A massless particle in a sum of two powers: local-energy bounds for a nonlocal operator

In the continuum in three dimensions (ħ = c = 1), H = |p| + V(r), where |p| = √(−∇²) and V = r² + √r. Bound the lowest level E for ℓ = 0, ℓ = 1 and ℓ = 3. Gaps are relative to the kinetic energy.

Bounds are rounded outwards (lower ones down, upper ones up). Gaps come from the printed numbers.

Dividing out r^ℓ turns each sector into the radial problem in D = 3 + 2ℓ dimensions. The kernel of |p| is negative off the diagonal, so Barta's inequality survives: E ≥ inf L, with L = V + (|p|ψ)/ψ, for any positive ψ. Take ψ = z^h Q(z), with z = a²/(a² + r²), h = (D + 1)/2 and a polynomial Q. Since z^h is the Poisson kernel, |p| acts on it by a derivative in a, and further derivatives give |p|z^(h+j) = z^h Tⱼ(z)/a, with T₀ = 2hz − 1 and Tⱼ₊₁ = Tⱼ + [Tⱼ/2 − (1 − z)(hTⱼ + zTⱼ′)]/(h + j). For each number of terms, a is chosen anew and linear programs choose Q, which is rounded to integers, and interval arithmetic proves each infimum. The tables show L at a few radii, the Ritz upper bound from the same functions, and the gap between the two bounds.

For ℓ = 0, D = 3, and the recursion starts with T₀ = −1 + 4z, T₁ = −1/4 − 2z + 6z², T₂ = −1/8 − z/2 − 3z² + 8z³ and T₃ = −5/64 − z/4 − 3z²/4 − 4z³ + 10z⁴.
- a = 1 and Q = 1 give L = V + (−1 + 4z) ≥ 2.96, tightest at r ≈ 0.86. This ψ has ⟨|p|⟩ = 3/2 and ⟨V⟩ ≈ 1.8839.
- a = 0.8 and Q = 6 − 7z + 3z² give L = V + (−185 + 1460z − 2040z² + 960z³)/(32Q) ≥ 3.01, tightest at r ≈ 0.66.
- a = 1 and Q = 1 + 10796z − 14905z² + 6592z³ give L = V + (−10815 − 126268z + 836376z² − 1164864z³ + 527360z⁴)/(8Q) ≥ 3.109, tightest at r ≈ 0 and 0.73.
- a = 1.2 and Q = 1 − 17z + 242z² − 332z³ + 125z⁴ + 15z⁵ give L ≥ 3.146, tightest at r ≈ 0.62 and 1.2.
- With two terms the search removed under 15% of the error, so no bound is listed.
terms | L(0.15) | L(0.4) | L(0.8) | L(1.5) | L(4) | lower | upper | gap | lower bound's time
1 | 3.32 | 3.24 | 2.97 | 3.71 | 17.24 | 2.96 | 3.384 | 25% | 4 ms
3 | 3.28 | 3.07 | 3.02 | 3.81 | 17.28 | 3.01 | 3.234 | 13% | 0.1 s
4 | 3.370 | 3.180 | 3.110 | 3.493 | 14.68 | 3.109 | 3.1946 | 5.0% | 0.2 s
6 | 3.421 | 3.221 | 3.161 | 3.191 | 7.854 | 3.146 | 3.1912 | 2.6% | 0.3 s
With up to eight terms Ritz reaches 3.1912, which leaves a gap of 2.6% of the kinetic energy, itself about 1.71.

For ℓ = 1, D = 5, and the recursion starts with T₀ = −1 + 6z, T₁ = −1/6 − 2z + 8z², T₂ = −1/16 − 3z/8 − 3z² + 10z³ and T₃ = −1/32 − 3z/20 − 3z²/5 − 4z³ + 12z⁴.
- a = 1.2 and Q = 1 give L = V + (−5 + 30z)/6 ≥ 4.11, tightest at r ≈ 0.98. This ψ has ⟨|p|⟩ = 25/12 and ⟨V⟩ ≈ 2.45666.
- a = 0.8 and Q = 18 − 32z + 17z² give L = V + (−3295 + 39750z − 73680z² + 40800z³)/(192Q) ≥ 4.19, tightest at r ≈ 1.1.
- a = 1 and Q = 1 + 211z − 377z² + 191z³ give L = V + (−8915 − 145572z + 1298112z² − 2176320z³ + 1100160z⁴)/(480Q) ≥ 4.247, tightest at r ≈ 0.56 and 1.2.
- a = 1.5 and Q = 1 − 6z − 19z² + 280z³ − 416z⁴ + 184z⁵ give L ≥ 4.305, tightest at r ≈ 0, 0.78 and 1.4.
- With two terms the search removed under 15% of the error, so no bound is listed.
terms | L(0.2) | L(0.5) | L(1) | L(2.5) | L(5) | lower | upper | gap | lower bound's time
1 | 4.52 | 4.38 | 4.12 | 7.93 | 26.68 | 4.11 | 4.540 | 18% | 6 ms
3 | 5.56 | 4.21 | 4.20 | 7.76 | 26.53 | 4.19 | 4.392 | 8.4% | 0.2 s
4 | 5.211 | 4.264 | 4.281 | 6.977 | 24.14 | 4.247 | 4.3308 | 3.5% | 0.3 s
6 | 4.600 | 4.382 | 4.314 | 4.567 | 24.04 | 4.305 | 4.3281 | 0.96% | 0.3 s
With up to eight terms Ritz reaches 4.3281, which leaves a gap of 0.96% of the kinetic energy, itself about 2.41.

For ℓ = 3, D = 9, and the recursion starts with T₀ = −1 + 10z, T₁ = −1/10 − 2z + 12z², T₂ = −1/40 − z/4 − 3z² + 14z³ and T₃ = −1/112 − z/14 − 3z²/7 − 4z³ + 16z⁴.
- a = 1.5 and Q = 1 give L = V + (−2 + 20z)/3 ≥ 5.92, tightest at r ≈ 1.1. This ψ has ⟨|p|⟩ = 3 and ⟨V⟩ ≈ 3.4248.
- a = 1 and Q = 9 − 19z + 11z² give L = V + (−59 + 1002z − 2088z² + 1232z³)/(8Q) ≥ 6.02, tightest at r ≈ 1.3.
- a = 1.2 and Q = 1 + 18563z − 37097z² + 20199z³ give L = V + (−621725 − 16399340z + 182218560z² − 336086240z³ + 180983040z⁴)/(672Q) ≥ 6.069, tightest at r ≈ 0.74 and 1.3.
- a = 1.5 and Q = 80 − 911z + 3692z² − 5822z³ + 4071z⁴ − 1054z⁵ give L ≥ 6.1398, tightest at r ≈ 0.90 and 1.5.
- With two terms the search removed under 15% of the error, so no bound is listed.
terms | L(0.25) | L(0.8) | L(1.5) | L(3) | L(8) | lower | upper | gap | lower bound's time
1 | 6.38 | 6.06 | 6.14 | 11.40 | 66.39 | 5.92 | 6.425 | 14% | 5 ms
3 | 9.50 | 6.10 | 6.08 | 11.11 | 66.20 | 6.02 | 6.198 | 5.0% | 0.2 s
4 | 8.374 | 6.077 | 6.110 | 10.550 | 63.42 | 6.069 | 6.1504 | 2.3% | 0.3 s
6 | 6.472 | 6.1454 | 6.1401 | 8.776 | 66.89 | 6.1398 | 6.14773 | 0.22% | 0.5 s
With up to eight terms Ritz reaches 6.14748, which leaves a gap of 0.22% of the kinetic energy, itself about 3.56.

The step from ℓ = 0 to ℓ = 1 is between 1.113 and 1.183.